The size of the ground state of a donor with a Gaussian central cell, from energies alone

In the continuum in three dimensions, H = −½∇² + V(r) in atomic units, with V(r) = −1/r − 2e^(−0.25r²). Without its wavefunction, bound the ground state's kinetic energy ⟨T⟩, ⟨r²⟩, ⟨1/r⟩, the density at the origin, and the polarizability α, defined by the second-order shift −½αF² under a potential Fz. Each gap is relative to the middle of its interval.

Bounds are rounded outwards (lower ones down, upper ones up), and the least transition energy Δ is rounded down. Gaps and other percentages come from the printed numbers.

Validated node counts give −1.925483 < E < −1.925482 for the ground state, and put the lowest p level above −0.724088. So every dipole transition costs at least Δ = 1.20139. The Thomas–Reiche–Kuhn sum Σ(Eₙ − E)|⟨n|z|0⟩|² = 0.5 then gives ⟨r²⟩ ≤ 1.5/Δ ≤ 1.2486 and ⟨T⟩ ≥ 3Δ/4 ≥ 0.90104 (Bertlmann–Martin).

For any f, the ground-state energy E(δ) of H + δf is concave in δ, with slope ⟨f⟩ at 0. So ⟨f⟩ lies between (E(δ) − E)/δ and (E − E(−δ))/δ, which need only lower bounds on E(±δ) and the upper bound on E. A numerical wavefunction was used to choose the size of δ, but any δ gives valid bounds.

For f = T, which changes the mass:
δ | E(δ) above | lower | E(−δ) above | upper | gap
0.1 | −1.8241 | 1.01 | −2.0399 | 1.15 | 13%
0.02 | −1.904264 | 1.060 | −1.947218 | 1.087 | 2.5%
0.004 | −1.921199 | 1.0707 | −1.929788 | 1.0765 | 0.54%

For f = r², H − δf is unbounded below, which gives no upper bound:
δ | E(δ) above | lower
0.1 | −1.81650 | 1.089
0.02 | −1.902538 | 1.147
0.004 | −1.920839 | 1.1607

For f = 1/r:
δ | E(δ) above | lower | E(−δ) above | upper | gap
0.1 | −1.78368 | 1.418 | −2.07357 | 1.481 | 4.3%
0.02 | −1.896627 | 1.442 | −1.954590 | 1.456 | 0.97%
0.004 | −1.919692 | 1.4475 | −1.931284 | 1.4505 | 0.21%

For f = V′ = 1/r² + r e^(−0.25r²):
δ | E(δ) above | lower | E(−δ) above | upper | gap
0.02 | −1.84048 | 4.25 | −2.02115 | 4.79 | 12%
0.004 | −1.907731 | 4.43 | −1.943656 | 4.55 | 2.7%
0.0008 | −1.921900 | 4.477 | −1.929083 | 4.502 | 0.56%

From ⟨T⟩ ≤ 1.0765, Heisenberg's inequality gives ⟨r²⟩ ≥ 1.125/⟨T⟩ ≥ 1.0450, and its Coulomb version gives ⟨1/r⟩ ≤ √(⟨T⟩/0.5) ≤ 1.4674. The first is exact for a Gaussian and the second for an exponential. At the uncertified true values, ⟨T⟩ ≈ 1.0736, ⟨r²⟩ ≈ 1.1647 and ⟨1/r⟩ ≈ 1.4490, these two inequalities miss by 10% and 1.1%, while the sum rule misses ⟨r²⟩ by 7.2% and ⟨T⟩ by 16%.

Altogether 1.1607 ≤ ⟨r²⟩ ≤ 1.2486. Since α = 2Σ|⟨n|z|0⟩|²/(Eₙ − E), Cauchy–Schwarz with the sum rule gives α ≥ ⟨r²⟩²/2.25 ≥ 0.598 (Kirkwood), and replacing each denominator by Δ gives α ≤ 2⟨r²⟩/(3Δ) ≤ 0.693. By Schwinger's identity, |ψ(0)|² = ⟨V′⟩/(2π) is between 0.7125 and 0.7166.

The same steps for other parameters, each with its own small δ:
- V = −1/r − 0.5e^(−0.25r²) has Δ = 0.63623 and 0.4771 ≤ ⟨T⟩ ≤ 0.6972, so 1.613 ≤ ⟨r²⟩ ≤ 2.358, which miss the uncertified 1.9632 by 18% and 20%. Concavity gives ⟨r²⟩ ≥ 1.950, so 1.69 ≤ α ≤ 2.48.
- V = −1/r − 0.5e^(−r²) has Δ = 0.52769 and 0.3957 ≤ ⟨T⟩ ≤ 0.7108, so 1.582 ≤ ⟨r²⟩ ≤ 2.843, which miss the uncertified 2.0623 by 23% and 38%. Concavity gives ⟨r²⟩ ≥ 2.041, so 1.85 ≤ α ≤ 3.60.
- V = −1/r − 0.5e^(−4r²) has Δ = 0.41839 and 0.3137 ≤ ⟨T⟩ ≤ 0.5936, so 1.895 ≤ ⟨r²⟩ ≤ 3.586, which miss the uncertified 2.6022 by 27% and 38%. Concavity gives ⟨r²⟩ ≥ 2.584, so 2.96 ≤ α ≤ 5.72.